Building the Kantorovich potential of three electrons on 9 sites of a square lattice

A finite lattice model has three electrons, at most two per site. The sites are A (2,0), B (0,1), C (1,1), D (2,1), E (1,2), F (2,2), G (0,3), H (1,3), J (2,3):

      A
  B C D
    E F
  G H J

The screened pair energy 100 exp(−r/5)/r is rounded to w = 82, 53, 34, 29, 20, 18, 17, 13 at squared distances r² = 1, 2, 4, 5, 8, 9, 10, 13. A pair on one site has w = 120. The mean occupations are ρ = A 0.2, B 0.3, C 0.4, D 0.4, E 0.5, F 0.4, G 0.2, H 0.3, J 0.3. A plan is a mixture of configurations (lists of occupied sites) with these means, and V is the least mean repulsion of any plan. No quantum state with these occupations has less.

The pair energies are
    A   B   C   D   E   F   G   H   J
A 120  29  53  82  29  34  13  17  18
B     120  82  34  53  29  34  29  20
C         120  82  82  53  29  34  29
D             120  53  82  20  29  34
E                 120  82  53  82  53
F                     120  29  53  82
G                         120  82  34
H                             120  82
J                                 120

Given any potential u on the sites, call a configuration's repulsion minus its sum of u its net energy. If c is the lowest of the 156 net energies, averaging gives V ≥ c + Σ u_i ρ_i. Start from the potential of ρ less the one unit of charge nearest the site (its own first), rounded: u = A 50, B 63, C 106, D 92, E 119, F 108, G 54, H 83, J 68. The lowest are CFG, CFH, with c = 111 − 106 − 108 − 54 = −157, so V ≥ −157 + 266.9 = 109.9.

If every lowest configuration has at most k electrons in a set S, but ρ(S) > k, raising u on S by δ gains δ(ρ(S) − k), until a fuller configuration ties. Each step scans many sets for an S with a large gain. It lists the configurations that are lowest, then one that ties with them soonest and its present net energy.
1. S = ABE has ρ = 1 but gets none from CFG, CFH. AEJ has 2 there, at 100 − 50 − 119 − 68 = −137, so δ = 20/2 = 10. Now u = (60, 73, 106, 92, 129, 108, 54, 83, 68), c = −157, V ≥ 119.9.
2. S = CDE has ρ = 1.3 but gets 1 from AEJ, CFG, CFH. BDE has 2 there, at 140 − 73 − 92 − 129 = −154, so δ = 3. Now u = (60, 73, 109, 95, 132, 108, 54, 83, 68), c = −160, V ≥ 120.8.
3. S = CDJ has ρ = 1.1 but gets 1 from AEJ, BDE, CFG, CFH. DEJ has 2 there, at 140 − 95 − 132 − 68 = −155, so δ = 5. Now u = (60, 73, 114, 100, 132, 108, 54, 83, 73), c = −165, V ≥ 121.3.
4. S = ADGH has ρ = 1.1 but gets 1 from AEJ, BDE, CFG, CFH, DEJ. BDH has 2 there, at 92 − 73 − 100 − 83 = −164, so δ = 1. Now u = (61, 73, 114, 101, 132, 108, 55, 84, 73), c = −166, V ≥ 121.4.

The lowest configurations can now be mixed into ρ, and such a plan attains the bound:
probability | configuration | repulsion | sum of u
0.2 | AEJ | 29 + 18 + 53 = 100 | 266
0.2 | BDE | 34 + 53 + 53 = 140 | 306
0.2 | CFG | 53 + 29 + 29 = 111 | 277
0.2 | CFH | 53 + 34 + 53 = 140 | 306
0.1 | BDH | 34 + 29 + 29 = 92 | 258
0.1 | DEJ | 53 + 34 + 53 = 140 | 306
Hence V = 0.2·100 + 0.2·140 + 0.2·111 + 0.2·140 + 0.1·92 + 0.1·140 = 121.4, which is 151.55 below the mean field, ½Σ_ij w_ij ρ_i ρ_j = 272.95. Relative to that 151.55, the gap was 7.6% initially, 0.99% after step 1, 0.40% after step 2 and 0.066% after step 3.

An error in the potential leaves the bound valid, at this price:
change | a lowest configuration | change in c | change in Σ u_i ρ_i | loss
u_E + 5 | AEJ | −5 | 2.5 | 2.5
u_E − 5 | BDH | 0 | −2.5 | 2.5
u_D + 5 | BDE | −5 | 2 | 3
u_D − 5 | AEJ | 0 | −2 | 2
u_B + 5 | BDE | −5 | 1.5 | 3.5
u_B − 5 | AEJ | 0 | −1.5 | 1.5
u_J + 5 | AEJ | −5 | 1.5 | 3.5
u_J − 5 | BDE | 0 | −1.5 | 1.5